Spin-1 Ising chain, with J₁, J₂, K₁, L and D

An infinite chain has spins S = 0 or ±1. The energy is the sum over i of w = J₁Sᵢ₋₁Sᵢ + J₂Sᵢ₋₂Sᵢ + K₁Sᵢ₋₁²Sᵢ² + LSᵢ₋₂Sᵢ₋₁²Sᵢ + DSᵢ². Bound the least energy per site, E₀, over all sequences, for (J₁, J₂, K₁, L, D) = (9, −1, 7, 4, −3), (4, 3, 2, 3, 1) and (−3, 3, 2, −1, −2).

A sequence is a walk v → v′ on 9 states, the last two symbols, and w(x) is the cost of appending x. For any function u, u(v′) − u(v) telescopes, so E₀ ≥ min [w + u(v′) − u(v)] over all steps. Any cycle's mean cost is an upper bound, and the best u reaches the minimum mean cycle.

For (9, −1, 7, 4, −3), no step is cheaper than appending − to ++, so E₀ ≥ −9 + 1 + 7 − 4 − 3 = −8. Howard's policy iteration chooses one step p from each state, at first the cheapest. It keeps the best cycle, reroutes the states that miss it, and solves u(v) = w − (cycle mean) + u(v′) along p. The next round takes the steps of least w + u(v′). The table gives each round's p, after rerouting, and its u.

v | w(+) | w(0) | w(−) | p₁ | u₁ | p₂ | u₂
++ | 16 | 0 | −8 | − | −6 | − | −2
+0 | −4 | 0 | −2 | + | −5 | + | 0
+− | −2 | 0 | 10 | + | 0 | 0 | 3
0+ | 13 | 0 | −5 | − | −3 | − | 1
00 | −3 | 0 | −3 | + | −4 | + | 1
0− | −5 | 0 | 13 | + | −3 | + | 1
−+ | 10 | 0 | −2 | − | 0 | 0 | 3
−0 | −2 | 0 | −4 | − | −5 | − | 0
−− | −8 | 0 | 16 | + | −6 | + | −2

Gaps are relative to the full range of the energy per site, from the minimum to the maximum mean cycle, 19.
Round 1: repeating (+−) gives E₀ ≤ −2. A worst step, +− → −0, gives E₀ ≥ −5, a gap of 16%.
Round 2: repeating (+−0−+0) gives E₀ ≤ −3. Take u = u₂. Then no excess Δ = w + u(v′) − u(v) + 3 is negative:

v | u | Δ(+) | Δ(0) | Δ(−)
++ | −2 | 19 | 5 | 0
+0 | 0 | 0 | 4 | 2
+− | 3 | 1 | 0 | 8
0+ | 1 | 13 | 2 | 0
00 | 1 | 0 | 3 | 0
0− | 1 | 0 | 2 | 13
−+ | 3 | 8 | 0 | 1
−0 | 0 | 2 | 4 | 0
−− | −2 | 0 | 5 | 19

Δ vanishes along 0− → −+ → +0 → 0+ → +− → −0 → 0−, which repeats (+0+−0−), so E₀ = (J₂ + K₁ + 2D − J₁)/3 = −3. No other cycle ties. A cheapest fault, …(+0+−0−) +−0− (+0+−0−)…, pays 1 on −+ → +−. Now vary J₂ alone. As E₀ is concave, certificates at the crossings and limits (not shown) prove the whole table.

a ground state | E₀ | range
(+−) | J₂ − 1 | J₂ ≤ −5/2
(+0+−0−) | (J₂ − 8)/3 | −5/2 ≤ J₂ ≤ 0
(+0−) | (−8 − J₂)/3 | 0 ≤ J₂ ≤ 4
(++−−) | −J₂ | J₂ ≥ 4

For (4, 3, 2, 3, 1), no step is cheaper than appending − to ++, so E₀ ≥ −4 − 3 + 2 − 3 + 1 = −7.

v | w(+) | w(0) | w(−) | p₁ | u₁ | p₂ | u₂ | p₃ | u₃
++ | 13 | 0 | −7 | − | −9 | − | 0 | − | 0
+0 | 4 | 0 | −2 | − | 0 | − | 11 | − | 7
+− | 5 | 0 | 1 | − | −3 | − | 4 | − | 4
0+ | 7 | 0 | −1 | − | −3 | − | 6 | − | 6
00 | 1 | 0 | 1 | + | −1 | + | 10 | + | 10
0− | −1 | 0 | 7 | + | 1 | 0 | 10 | + | 6
−+ | 1 | 0 | 5 | 0 | 1 | + | 4 | + | 4
−0 | −2 | 0 | 4 | + | −4 | + | 7 | + | 7
−− | −7 | 0 | 13 | + | −5 | + | 0 | + | 0

Gaps are relative to the full range, 16.
Round 1: repeating (−+0) gives E₀ ≤ −1. The worst step, −+ → ++, gives E₀ ≥ 1 − 9 − 1 = −9, a gap of 50%.
Round 2: repeating (−−++) gives E₀ ≤ −3. The worst step, 0− → −+, gives E₀ ≥ −1 + 4 − 10 = −7, a gap of 25%.
Round 3: repeating (−−++) gives E₀ ≤ −3. Take u = u₃. Then no excess Δ = w + u(v′) − u(v) + 3 is negative:

v | u | Δ(+) | Δ(0) | Δ(−)
++ | 0 | 16 | 10 | 0
+0 | 7 | 6 | 6 | 0
+− | 4 | 8 | 6 | 0
0+ | 6 | 4 | 4 | 0
00 | 10 | 0 | 3 | 0
0− | 6 | 0 | 4 | 4
−+ | 4 | 0 | 6 | 8
−0 | 7 | 0 | 6 | 6
−− | 0 | 0 | 10 | 16

Δ vanishes along −− → −+ → ++ → +− → −−, which repeats (++−−), so E₀ = K₁ + D − J₂ − L = −3. No other cycle ties. A cheapest fault, …(++−−) ++−0+−− (++−−)…, pays 6 on +− → −0. Now vary J₂ alone.

a ground state | E₀ | range
(+−) | 2 + J₂ | J₂ ≤ −3
(+0+−0−) | J₂/3 | −3 ≤ J₂ ≤ 0
(++−−) | −J₂ | J₂ ≥ 0

For (−3, 3, 2, −1, −2), no step is cheaper than appending − to +0, so E₀ ≥ −3 − 2 = −5.

v | w(+) | w(0) | w(−) | p₁ | u₁ | p₂ | u₂ | p₃ | u₃
++ | −1 | 0 | 1 | + | 0 | 0 | 13/5 | 0 | 0
+0 | 1 | 0 | −5 | − | −9 | − | 0 | − | −8/3
+− | 5 | 0 | −5 | 0 | −5 | − | 2/5 | − | −7/3
0+ | −3 | 0 | 3 | + | −2 | 0 | 13/5 | + | −1/3
00 | −2 | 0 | −2 | + | −3 | − | 3 | − | 1/3
0− | 3 | 0 | −3 | 0 | −5 | − | 12/5 | − | −1/3
−+ | −5 | 0 | 5 | + | −4 | 0 | 13/5 | + | −7/3
−0 | −5 | 0 | 1 | + | −6 | + | 1/5 | + | −8/3
−− | 1 | 0 | −1 | 0 | −5 | 0 | 14/5 | 0 | 0

Gaps are relative to the full range, 23/3.
Round 1: repeating (+) gives E₀ ≤ −1. The worst step, ++ → +0, gives E₀ ≥ −9, a gap of 104%.
Round 2: repeating (−−0+0) gives E₀ ≤ −13/5. The worst step, −+ → ++, gives E₀ ≥ −5 + 13/5 − 13/5 = −5, a gap of 31%.
Round 3: repeating (0−−0++) gives E₀ ≤ −8/3. Take u = u₃. Then no excess Δ = w + u(v′) − u(v) + 8/3 is negative:

v | u | Δ(+) | Δ(0) | Δ(−)
++ | 0 | 5/3 | 0 | 4/3
+0 | −8/3 | 6 | 17/3 | 0
+− | −7/3 | 23/3 | 7/3 | 0
0+ | −1/3 | 0 | 1/3 | 11/3
00 | 1/3 | 0 | 8/3 | 0
0− | −1/3 | 11/3 | 1/3 | 0
−+ | −7/3 | 0 | 7/3 | 23/3
−0 | −8/3 | 0 | 17/3 | 6
−− | 0 | 4/3 | 0 | 5/3

Δ vanishes along −0 → 0+ → ++ → +0 → 0− → −− → −0, which repeats (++0−−0), so E₀ = (J₁ − J₂ + K₁ + 2D)/3 = −8/3. No other cycle ties. A cheapest fault, …(++0−−0) ++0−0 (++0−−0)…, pays 1/3 on 0− → −0. Now vary D alone.

a ground state | E₀ | range
(++−−) | D | D ≤ −4
(++0−−0) | (2D − 4)/3 | −4 ≤ D ≤ −1
(+0−0) | (D − 3)/2 | −1 ≤ D ≤ 3
(0) | 0 | D ≥ 3